Is there a gap in a four-state chain with the moves 03 ↔ 11 and 22 ↔ 30?

Each site of an infinite chain has the states |0⟩, |1⟩, |2⟩, |3⟩, and H = Σhᵢ, where hᵢ acts on 2 consecutive sites as P₁ + P₂, with orthogonal projectors on
P₁: |03⟩ − |11⟩
P₂: 3|22⟩ − |30⟩
Bound Δ, the infimum of the positive spectrum over all finite defects and domain walls between zero-energy states.

All bounds are rounded outwards (lower ones down, upper ones up). The factor after “at least” comes from the printed bounds, and is rounded down.

The moves conserve the count N(1) + N(2) + 2N(3). Up to period 3, the repeating patterns on which no term acts are 0, 3, 01, 02, 12, 13, 23, 001, 002, 012, 021, 123, 132, 133 and 233.

Upper bounds. H maps a finite defect in such patterns only to other shapes and positions of it, and any positive level among these is at least Δ. A search of thousands of defects for low levels gave these examples:
- …000 23 000…, …000 222 000…, …000 302 000… and …000 1102 000… form a closed class, which stays in place. On it 10H = [[1,−3,0,0], [−3,18,−3,0], [0,−3,6,−5], [0,0,−5,5]]. Here there is 1 zero mode, and the next level is (10 − √86)/10 ≤ 0.07264.
- …000 222 333…, …000 302 333…, …000 230 333…, …000 1102 333… and …000 2311 333… form a closed class, which stays in place. On it 10H = [[18,−3,−3,0,0], [−3,6,0,−5,0], [−3,0,6,0,−5], [0,−5,0,5,0], [0,0,−5,0,5]]. Here there is 1 zero mode, and the next level is (11 − √101)/20 ≤ 0.04751.
- …333 02223 000… belongs to a closed class of 35 shapes, which stays in place. Here there is 1 zero mode, and the next level is at most 0.01182.

On 3 sites, h₁+h₂ splits the strings on which it acts into connected classes:
003 011 (and 7 more with this spectrum): [[1,−1], [−1,1]]/2, eigenvalues 0, 1
022 030 110 (and 1 more with this spectrum): [[9,−3,0], [−3,6,−5], [0,−5,5]]/10, characteristic polynomial x(20x² − 40x + 19), eigenvalues 0, (10 − √5)/10, (10 + √5)/10
031 103 111: [[1,0,−1], [0,1,−1], [−1,−1,2]]/2, eigenvalues 0, 1/2, 3/2
222 230 302: [[18,−3,−3], [−3,1,0], [−3,0,1]]/10, eigenvalues 0, 1/10, 19/10

Lower bounds. Let εₘ be the least nonzero level of m consecutive terms with open ends. Terms more than 1 apart commute, so their products are ≥ 0, and ‖h‖ ≤ 1. Squaring the block and adding its translates, as Knabe did, then gives Δ ≥ (mεₘ − 1)/(m − 1), which no length below makes positive. A semidefinite program also looks for a γ for which H² − γH splits into positive m-term pieces and positive distant products, so Δ ≥ γ.
m | largest matrix | εₘ ≥ | in the class of | unknowns in the program | γ | seconds
2 | 3 | 1/10 | 222 | 2 | fails (≈ −0.80) | 0.01
3 | 6 | 0.0668 | 2222 | 20 | fails (≈ −0.15) | 0.04
4 | 10 | 0.0287 | 22222 | 146 | fails (≈ −0.040) | 0.2
5 | 20 | 0.0246 | 222222 | 940 | fails (≈ −0.019) | 1

So Δ ≤ 0.01182, and none of these lower bounds is positive. The level ε₅ exceeds Δ by a factor of at least 2.0.